Charge transfer with five strictly correlated electrons on 8 sites of a Lieb lattice

A finite lattice model has five electrons, at most two per site. The sites are A (0,0), B (2,0), C (1,1), D (3,1), E (1,2), F (2,2), G (3,2), H (1,3):

  A   B
    C   D
    E F G
    H

The Coulomb pair energy 100/r is rounded to w = 100, 71, 50, 45, 35, 32, 28 at squared distances r² = 1, 2, 4, 5, 8, 10, 13. A pair on one site has w = 200. For 0 ≤ x ≤ 1 the mean occupations are ρ = A 0.8, B 0.2 + x, C 0.4, D 1.1 − x, E 1 − x, F x, G 0.6, H 0.9. A plan is a mixture of configurations (lists of occupied sites) with these means, and V(x) is the least mean repulsion of any plan.

The pair energies are
    A   B   C   D   E   F   G   H
A 200  50  71  32  45  35  28  32
B     200  71  71  45  50  45  32
C         200  50 100  71  45  50
D             200  45  71 100  35
E                 200 100  50 100
F                     200 100  71
G                         200  45
H                             200

Lower bounds. For a potential u on the sites, let c be the least of repulsion minus summed u over the 504 configurations. Averaging over a plan gives V(x) ≥ c + Σ u_i ρ_i(x), a line of slope u_B + u_F − u_D − u_E. Each u below is optimal at the stated x, and a configuration that attains c is in brackets.
1. At x = 0, u = (0, 35, 108, 149, 132, 90, 60, 54) has c = 487 − 370 = 117 (ABDEH) and Σuρ = 430.7 − 156x, so V ≥ 547.7 − 156x.
2. At x = 1, u = (0, 161, 92, 38, 74, 111, 47, 14) has c = 602 − 447 = 155 (ABBFH) and Σuρ = 225.6 + 160x, so V ≥ 380.6 + 160x.
3. Lines 1 and 2 cross at x ≈ 0.53, where u = (0, 54, 93, 94, 117, 132, 102, 56) has c = 479 − 336 = 143 (ABDFH) and Σuρ = 380 − 25x, so V ≥ 523 − 25x.
4. Lines 1 and 3 cross at x ≈ 0.19, where u = (0, 53, 108, 93, 132, 108, 78, 54) has c = 511 − 356 = 155 (ABDEG) and Σuρ = 383.5 − 64x, so V ≥ 538.5 − 64x.
5. Lines 2 and 3 cross at x ≈ 0.77, where u = (0, 53, 92, 38, 95, 111, 47, 35) has c = 533 − 291 = 242 (ABCFH) and Σuρ = 243.9 + 31x, so V ≥ 485.9 + 31x.
6. Lines 3 and 4 cross at x ≈ 0.40, where u = (0, 54, 108, 94, 132, 109, 79, 55) has c = 511 − 359 = 152 (ABDEG) and Σuρ = 386.3 − 63x, so V ≥ 538.3 − 63x.
7. Lines 3 and 5 cross at x ≈ 0.66, where u = (0, 54, 93, 73, 96, 111, 81, 35) has c = 469 − 263 = 206 (ABCGH) and Σuρ = 304.4 − 4x, so V ≥ 510.4 − 4x.
8. Lines 2 and 5 cross at x ≈ 0.82, where u = (0, 161, 92, 38, 95, 111, 47, 35) has c = 602 − 468 = 134 (ABBFH) and Σuρ = 265.5 + 139x, so V ≥ 399.5 + 139x.
9. Lines 3 and 6 cross at x ≈ 0.40, where u = (0, 54, 93, 94, 117, 131, 101, 55) has c = 511 − 366 = 145 (ABDEG) and Σuρ = 378.5 − 26x, so V ≥ 523.5 − 26x.

Upper bounds. At both ends, and wherever the highest line changes, a plan attains it:
x = 0: 0.3 ADEGH + 0.2 ABDEH + 0.2 CDEGH + 0.1 ACDEG + 0.1 ACDEH + 0.1 ADDEH costs 0.3·512 + 0.2·487 + 0.2·620 + 0.1·566 + 0.1·560 + 0.1·601 = 547.7.
Lines 1 and 4, x = 9.2/92 = 0.1: 0.3 ABDEH + 0.3 ADEGH + 0.2 CDEGH + 0.1 ACDEG + 0.1 ACDFH costs 0.3·487 + 0.3·512 + 0.2·620 + 0.1·566 + 0.1·518 = 532.1.
Lines 4 and 6, x = 0.2: 0.2 ABDEH + 0.2 ACDFH + 0.2 ADEGH + 0.2 CDEGH + 0.1 ABDEG + 0.1 ABEGH costs 0.2·487 + 0.2·518 + 0.2·512 + 0.2·620 + 0.1·511 + 0.1·472 = 525.7.
Lines 6 and 9, x = 14.8/37 = 0.4: 0.3 ABEGH + 0.2 ACDFH + 0.2 ADEGH + 0.2 BCDFH + 0.1 ABDEG costs 0.3·472 + 0.2·518 + 0.2·512 + 0.2·572 + 0.1·511 = 513.1.
Lines 9 and 3, x = 0.5: 0.3 ABEGH + 0.2 BCDFH + 0.1 ABDFH + 0.1 ABEFG + 0.1 ACDFH + 0.1 ACDGH + 0.1 ADEGH costs 0.3·472 + 0.2·572 + 0.1·479 + 0.1·548 + 0.1·518 + 0.1·488 + 0.1·512 = 510.5.
Lines 3 and 7, x = 12.6/21 = 0.6: 0.3 ABEGH + 0.2 ABDFH + 0.1 ABEFG + 0.1 ACDFH + 0.1 ACDGH + 0.1 BCDFH + 0.1 BCFGH costs 0.3·472 + 0.2·479 + 0.1·548 + 0.1·518 + 0.1·488 + 0.1·572 + 0.1·580 = 508.
Lines 7 and 5, x = 24.5/35 = 0.7: 0.3 ABDFH + 0.2 ABEGH + 0.2 BCFGH + 0.1 ABCGH + 0.1 ABEFG + 0.1 ACDFH costs 0.3·479 + 0.2·472 + 0.2·580 + 0.1·469 + 0.1·548 + 0.1·518 = 507.6.
Lines 5 and 8, x = 86.4/108 = 0.8: 0.3 ABDFH + 0.2 BCFGH + 0.1 ABCFH + 0.1 ABCGH + 0.1 ABEFG + 0.1 ABEGH + 0.1 ABFGH costs 0.3·479 + 0.2·580 + 0.1·533 + 0.1·469 + 0.1·548 + 0.1·472 + 0.1·488 = 510.7.
Lines 8 and 2, x = 18.9/21 = 0.9: 0.2 ABDFH + 0.2 ABFGH + 0.2 BCFGH + 0.1 ABBFH + 0.1 ABCFH + 0.1 ABCGH + 0.1 ABEFG costs 0.2·479 + 0.2·488 + 0.2·580 + 0.1·602 + 0.1·533 + 0.1·469 + 0.1·548 = 524.6.
x = 1: 0.3 ABFGH + 0.2 ABBFH + 0.2 BCFGH + 0.1 ABCFG + 0.1 ABCFH + 0.1 ABDFH costs 0.3·488 + 0.2·602 + 0.2·580 + 0.1·566 + 0.1·533 + 0.1·479 = 540.6.
Mixing neighbouring plans attains it in between, so V is exact throughout. Its greatest sag below its end-to-end chord is 35.44, and relative to that the largest gap was 126% with 2 lines, 23% with 3, 17% with 4, 5.0% with 5 to 7 and 0.27% with 8.

At a kink two potentials are optimal, so their difference stops a combination of counts n from fluctuating:
x | slope | in every optimal plan
0.1 | −156 → −64 | 9n(BFG) − 28n(D) = −19
0.2 | −64 → −63 | n(ACE) = 2
0.4 | −63 → −26 | 22n(FG) − 15n(CE) = 7
0.5 | −26 → −25 | n(FGH) = 2
0.6 | −25 → −4 | n(ABC) = 2
0.7 | −4 → 31 | n(AFH) − 33n(G) − 34n(D) = −31, and also n(DG) = 1
0.8 | 31 → 139 | n(B) = 1
0.9 | 139 → 160 | n(EH) = 1
For any bias b between 31 and 139, V(x) − bx is least at x = 0.8.